Eight spin-polarized electrons on Haldane's sphere at 2l = 16 with Coulomb repulsion in the n = 1 level

N = 8 spin-polarized electrons share the 17 orbitals of one Landau level on a sphere, a finite shell with l = 8. That is the value 2l = (5/2) N − 4 of Jain's ν = 2/5 state. With n_m the number of pairs of angular momentum 2l − m (m odd), and Haldane's pseudopotentials V_m as coefficients,
H = 0.4909 n₁ + 0.3909 n₃ + 0.2974 n₅ + 0.2572 n₇ + 0.2345 n₉ + 0.2208 n₁₁ + 0.2127 n₁₃ + 0.2085 n₁₅.
These are the rounded values for 1/r (in units of e²/εℓ) in the n = 1 Landau level, with r the chord in magnetic lengths ℓ and radius √7. There is no neutralizing background. Bound the ground-state energy E.

Bounds are rounded outwards (lower ones down, upper ones up), and the certificate's constant down. Gaps come from the printed numbers, and the shares of the excess are rounded to sum to 100%.

The 8 numbers n_m ≥ 0 sum to 28. Spread evenly over the pair states they give 9.380, the mean energy of all 24,310 states. The occupations 11000000111111000 of the L_z orbitals give E ≤ 8.950. An unrestricted determinant (90 ms) gives E ≤ 8.922. The best vector in 910 occupation states (60 ms) gives E ≤ 8.823. Gaps to the best upper bound are given as shares of the 0.557 gained below that mean.

Minimizing ⟨H⟩ over mean n_m, under conditions that every state obeys, bounds E from below. The rank-k density multipole has the square G_k = 8 + 2 Σ R_k(m) n_m ≥ 0, where the 6j symbol in R_k(m) = 17(−1)^m{8 8 16−m; 8 8 k} makes it a polynomial in x = (16 − m)(17 − m)/144 − 1: R₁ = x, R₂ = (144 x² + x − 48)/95.
With G₁ alone, the minimum 8.097 has n₅ = 156/7 and n₇ = 40/7, where R₁ ≈ −0.083, −0.375 and G₁ = 0. Dually, with rounded multipliers, every V_m ≥ 0.3088 + 0.1378 R₁, and Σ R_k n_m ≥ −4, so E ≥ 28·0.3088 − 4·0.1378 ≥ 8.095.
With G₁ and G₂ alone, the minimum 8.621 has n₁ ≈ 3.83, n₅ ≈ 19.15 and n₁₅ ≈ 5.03, where R₂ ≈ 0.175, −0.496, 0.958 and G₁ = G₂ = 0. Dually, again with rounded multipliers, every V_m ≥ 0.3456 + 0.2010 R₁ + 0.0637 R₂, so E ≥ 28·0.3456 − 4·0.2647 ≥ 8.618.
With G₁, …, G₅ alone, the minimum 8.637 has n₁ ≈ 4.09, n₅ ≈ 18.24, n₁₃ ≈ 5.58 and n₁₅ ≈ 0.0946, where R₅ ≈ −0.456, −0.101, −0.039, −0.792 and G₁ = G₂ = G₅ = 0.
With G₁, …, G₆ alone, the minimum 8.675 has n₁ ≈ 4.88, n₅ ≈ 14.51, n₉ ≈ 6.25, n₁₁ ≈ 0.512 and n₁₅ ≈ 1.85, where R₆ ≈ −0.337, −0.329, 0.207, −0.374, 0.708 and G₁ = G₂ = G₅ = G₆ = 0.
Each row gives the bound, and the multipole that its minimum violates most, both from unrounded n_m.
conditions | E ≥ | gap | worst multipole | time
G_k, k ≤ 1 | 8.097 | 130% | G₂ = −17 | <1 ms
G_k, k ≤ 2 | 8.621 | 36% | G₅ = −7.3 | <1 ms
G_k, k ≤ 3 | 8.621 | 36% | G₅ = −7.3 | <1 ms
G_k, k ≤ 4 | 8.621 | 36% | G₅ = −7.3 | <1 ms
G_k, k ≤ 5 | 8.637 | 33% | G₆ = −8.7 | <1 ms
G_k, k ≤ 6 | 8.675 | 27% | G₁₀ = −2.2 | <1 ms
G_k, k ≤ 8 | 8.675 | 27% | G₁₀ = −2.2 | 1 ms
G_k, k ≤ 10 | 8.679 | 26% | G₁₁ = −3.4 | 2 ms
G_k, k ≤ 12 | 8.686 | 25% | all ≥ 0 | 2 ms
Onsager's choice, subtracting the potential's own multipole expansion, gives 7.832 (gap 178%).

A rounded certificate for the full linear program subtracts
0.101 G₁ + 0.031 G₂ + 0.005 G₅ + 0.003 G₆ + 0.001 G₁₀ + 0.005 G₁₁
from H, leaving the constant −1.16800 and pair energies ≥ 0.35175. So E ≥ 28·0.35175 − 1.16800 ≥ 8.681. The best trial state's excess of 0.142 over that sits, by unrounded values, in G₂ (32%), n₃ (19%), G₁₁ (17%), G₅ (13%), G₆ (12%) and G₁₀ (4%), with the other 3% in smaller terms. The unrounded certificate, which isn't printed, proves the stronger 8.686.

For cubic O, O†O + OO† has no three-body part, so it constrains the n_m too. Its positivity for O = a†a†a† (T1: 19 blocks up to 3×3, 30 ms) gives 8.736 (gap 16%). Adding O = a†a†a (T2: 23 blocks up to 8×8, 80 ms) gives 8.773 (gap 9.0%). In all, 8.773 ≤ E ≤ 8.823, with the lower bound from the run with T2, whose own certificate isn't printed.

The mean n_m at each optimum, and the structure factor from all the unrounded n_m (uncertified):
m | x | spread evenly | linear program | + T1, T2 | best trial
1 | 0.67 | 6.38 | 5.16 | 4.80 | 4.66
3 | 0.26 | 5.56 | 0 | 2.63 | 3.99
5 | −0.08 | 4.74 | 12.66 | 8.06 | 5.49
7 | −0.38 | 3.91 | 2.30 | 5.23 | 6.73
9 | −0.61 | 3.09 | 5.48 | 3.79 | 3.60
11 | −0.79 | 2.26 | 0.83 | 2.23 | 2.24
13 | −0.92 | 1.44 | 0.62 | 0.97 | 1.04
15 | −0.99 | 0.62 | 0.95 | 0.29 | 0.26
G_k/8 for k = 1, …, 12, linear program: 0, 0, 1.46, 1.19, 0, 0, 0.46, 2.01, 1.37, 0, 0, 0.51.
+ T1, T2: 0.00, 0.11, 1.37, 0.79, 0.37, 0.35, 0.80, 1.07, 0.89, 0.57, 0.38, 0.35.
Best trial: 0.00, 0.18, 1.32, 0.61, 0.45, 0.71, 0.82, 0.62, 0.68, 0.78, 0.60, 0.36.

Adding ⟨H⟩ ≤ 8.823 and extremizing each quantity proves that every ground state has 3.23 ≤ ⟨n₁⟩ ≤ 5.58, 1.81 ≤ ⟨n₃⟩ ≤ 6.49, 4.24 ≤ ⟨G₃⟩ ≤ 12.59 and G₁ ≤ 0.496. As L(L + 1) = 72 G₁, its angular momentum is L ≤ 5, out of a possible 36.